A wire with four sharp bends

A hard-walled strip of width 1 has mitred corners. Its centre line comes from infinity, turns 135° left at A, runs 2, turns 90° right at B, runs 1, turns 60° left at C, runs 2, turns 90° right at D, and goes on for ever. Bound the eigenvalues λₙ of −∇² below the continuum's edge π².

Bounds are rounded outwards (lower ones down, upper ones up), and the sector's radius is rounded down. Gaps and binding energies come from the printed numbers.

A 45° sector of radius 2.613 fits into the outer corner at A, out to the inner corner. The first zero of J₄ is below 7.589, so λ₁ ≤ (7.589/2.613)² ≤ 8.436, which is already below the edge.

Let the two leads start 1/4 beyond the first and last inner corners. Cut each lead off. A hard wall at the cut raises the levels. A Robin wall with the coefficient κ = √(t − ε), where t is that lead's threshold, can only lower any level that lies below the energy ε. With ε at the edge, finite elements (Lehmann–Goerisch from below, Ritz from above) bracket the count:

lead kept, in widths | Robin levels ≥ | hard levels ≤ | count | time
0 | 6.608, 8.677, 9.482, 12.13 | 7.258, 9.348, 10.53 | 2 to 3 | 0.2 s
1/2 | 6.845, 8.903, 9.516, 11.54 | 6.961, 9.187, 9.873 | 2 to 3 | 0.2 s
3/2 | 6.896, 9.015, 9.558, 10.44 | 6.905, 9.064, 9.644, 11.80 | 3 | 0.2 s

Putting ε at each level gives the lower bounds below, and trial tails that decay at the rate κ give the upper ones. Binding is the edge minus the upper bound.

n | κ | lower | upper | binding/edge | gap/binding
1 | 1.722 | 6.9002 | 6.9018 | 30.1% | 0.054%
2 | 0.911 | 9.03865 | 9.03920 | 8.41% | 0.066%
3 | 0.5278 | 9.59007 | 9.59068 | 2.83% | 0.22%

So exactly three levels lie below the edge. By the same method, a lone bend has its lowest level in [9.7195, 9.7199] at 60°, [9.1690, 9.1702] at 90° and [6.9769, 6.9784] at 135°. So by the upper bounds λ₁ binds 1.03 times as strongly as the sharpest bend alone. The table gives the trial probabilities (uncertified).

n | AB | BC | CD | both ends
1 | 50.6% | 2.4% | 0.3% | 46.7%
2 | 5.8% | 14.8% | 46.1% | 33.3%
3 | 18.5% | 31.0% | 16.0% | 34.5%